Eight particles with a power-law potential: the lowest level of each permutation symmetry

Eight particles of equal mass move in the three-dimensional continuum at zero total momentum, with H = Σpᵢ²/2m + Σv(rᵢⱼ) over 28 pairs and v(r) = −1/√r. Units are ħ = m = 1. Functions of their positions are sorted by Young diagrams, from the symmetric [8] to the antisymmetric [1,1,1,1,1,1,1,1]. Bound the bottom E of the spectrum for each diagram with at most four rows. Which orderings follow?

Bounds and ranges are rounded outwards (lower ends down, upper ends up). Gaps come from the printed numbers.

Pairs. At zero total momentum H is the sum over pairs of ap² + v with a = 2/8 (Hall–Post), so an even pair is above that operator's lowest even level, and an odd pair above its lowest odd one (0 if there is none). These are at least −0.6954 and −0.4550. On average, even pairs outnumber odd ones by the diagram's content, Σ(column − row).
Stars. H is also half the sum, over each choice of a central particle, of the others moving independently around it in ap² + v with a = 1/7 (Lévy-Leblond). They must fill its levels as if each column of the diagram were one kind of fermion. Let Fₙ be the sum of the lowest n states; labels such as 1p count the levels within a partial wave. A column of length n then contributes [(8 − n)Fₙ + nFₙ₋₁]/2. The lowest states are at or above −0.8380 (1s) and −0.5483 (1p ×3).
diagram | content | even, odd pairs | pairs: E ≥
[8] | 28 | 28, 0 | −19.48
[7,1] | 20 | 24, 4 | −18.51
[6,2] | 14 | 21, 7 | −17.79
[6,1,1] | 12 | 20, 8 | −17.55
[5,3] | 10 | 19, 9 | −17.31
[5,2,1] | 7 | 17.5, 10.5 | −16.95
[5,1,1,1] | 4 | 16, 12 | −16.59
[4,4] | 8 | 18, 10 | −17.07
[4,3,1] | 4 | 16, 12 | −16.59
[4,2,2] | 2 | 15, 13 | −16.35
[4,2,1,1] | 0 | 14, 14 | −16.11
[3,3,2] | 0 | 14, 14 | −16.11
[3,3,1,1] | −2 | 13, 15 | −15.87
[3,2,2,1] | −4 | 12, 16 | −15.63
[2,2,2,2] | −8 | 10, 18 | −15.15
Stars beat pairs for none of these; for [2,2,2,2] they give 4 F₄ + 4 F₃ ≥ −17.67.

Upper bounds come from one determinant for each column, a product that has exactly that symmetry because the columns fill nested sets of oscillator orbitals, the lowest being exp(−r²/2s), filled in the order x, y, z, xx, xy, xz, yy, …. With Q quanta, their internal kinetic energy is (Q + 10.5)/2s, and their potential energy is a sum of Talmi integrals Iₖ, the means of v in the densities r²ᵏ exp(−r²/2s). As v is concave in r², any tangent α + λr² lies above it, and that solvable problem bounds E from the same side (envelope theory). The gap to the best lower bound is relative to the size of the lower bound.
diagram | Q | ⟨V⟩ | s | E ≤ | envelope: E ≤ | gap
[8] | 0 | 28I₀ | 0.833 | −18.90 | −16.02 | 3.0%
[7,1] | 1 | 24I₀ + 4I₁ | 0.971 | −17.75 | −15.08 | 4.1%
[6,2] | 2 | (83/4)I₀ + (13/2)I₁ + (3/4)I₂ | 1.12 | −16.76 | −14.26 | 5.8%
[6,1,1] | 2 | 20I₀ + 8I₁ | 1.12 | −16.71 | −14.26 | 4.8%
[5,3] | 3 | (73/4)I₀ + (15/2)I₁ + (9/4)I₂ | 1.27 | −15.90 | −13.55 | 8.1%
[5,2,1] | 3 | 17I₀ + 10I₁ + I₂ | 1.28 | −15.81 | −13.55 | 6.7%
[5,1,1,1] | 3 | 16I₀ + 12I₁ | 1.29 | −15.74 | −13.55 | 5.1%
[4,4] | 4 | (33/2)I₀ + 7I₁ + (9/2)I₂ | 1.44 | −15.14 | −12.92 | 11%
[4,3,1] | 4 | (59/4)I₀ + (21/2)I₁ + (11/4)I₂ | 1.45 | −15.03 | −12.92 | 9.4%
[4,2,2] | 4 | 14I₀ + 12I₁ + 2I₂ | 1.45 | −14.98 | −12.92 | 8.4%
[4,2,1,1] | 4 | (53/4)I₀ + (27/2)I₁ + (5/4)I₂ | 1.46 | −14.93 | −12.92 | 7.3%
[3,3,2] | 5 | 12I₀ + 12I₁ + 4I₂ | 1.63 | −14.27 | −12.36 | 11%
[3,3,1,1] | 5 | (45/4)I₀ + (27/2)I₁ + (13/4)I₂ | 1.63 | −14.22 | −12.36 | 10%
[3,2,2,1] | 5 | (21/2)I₀ + 15I₁ + (5/2)I₂ | 1.64 | −14.17 | −12.36 | 9.3%
[2,2,2,2] | 6 | (31/4)I₀ + (33/2)I₁ + (15/4)I₂ | 1.84 | −13.46 | −11.85 | 11%

What follows. The bounds order 49 of the 105 pairs of diagrams, through chains of these steps: [8] is below [7,1] and [6,2]; [7,1] is below [6,1,1], [5,3], [5,2,1] and [4,4]; [6,2] and [6,1,1] are below [5,1,1,1], [4,3,1], [4,2,2], [4,2,1,1], [3,3,2] and [3,3,1,1]; [5,3] is below [3,3,1,1], [3,2,2,1] and [2,2,2,2]; [5,2,1] and [5,1,1,1] are below [3,2,2,1] and [2,2,2,2]. The step from [8] to [7,1] costs between 0.39 and 1.8.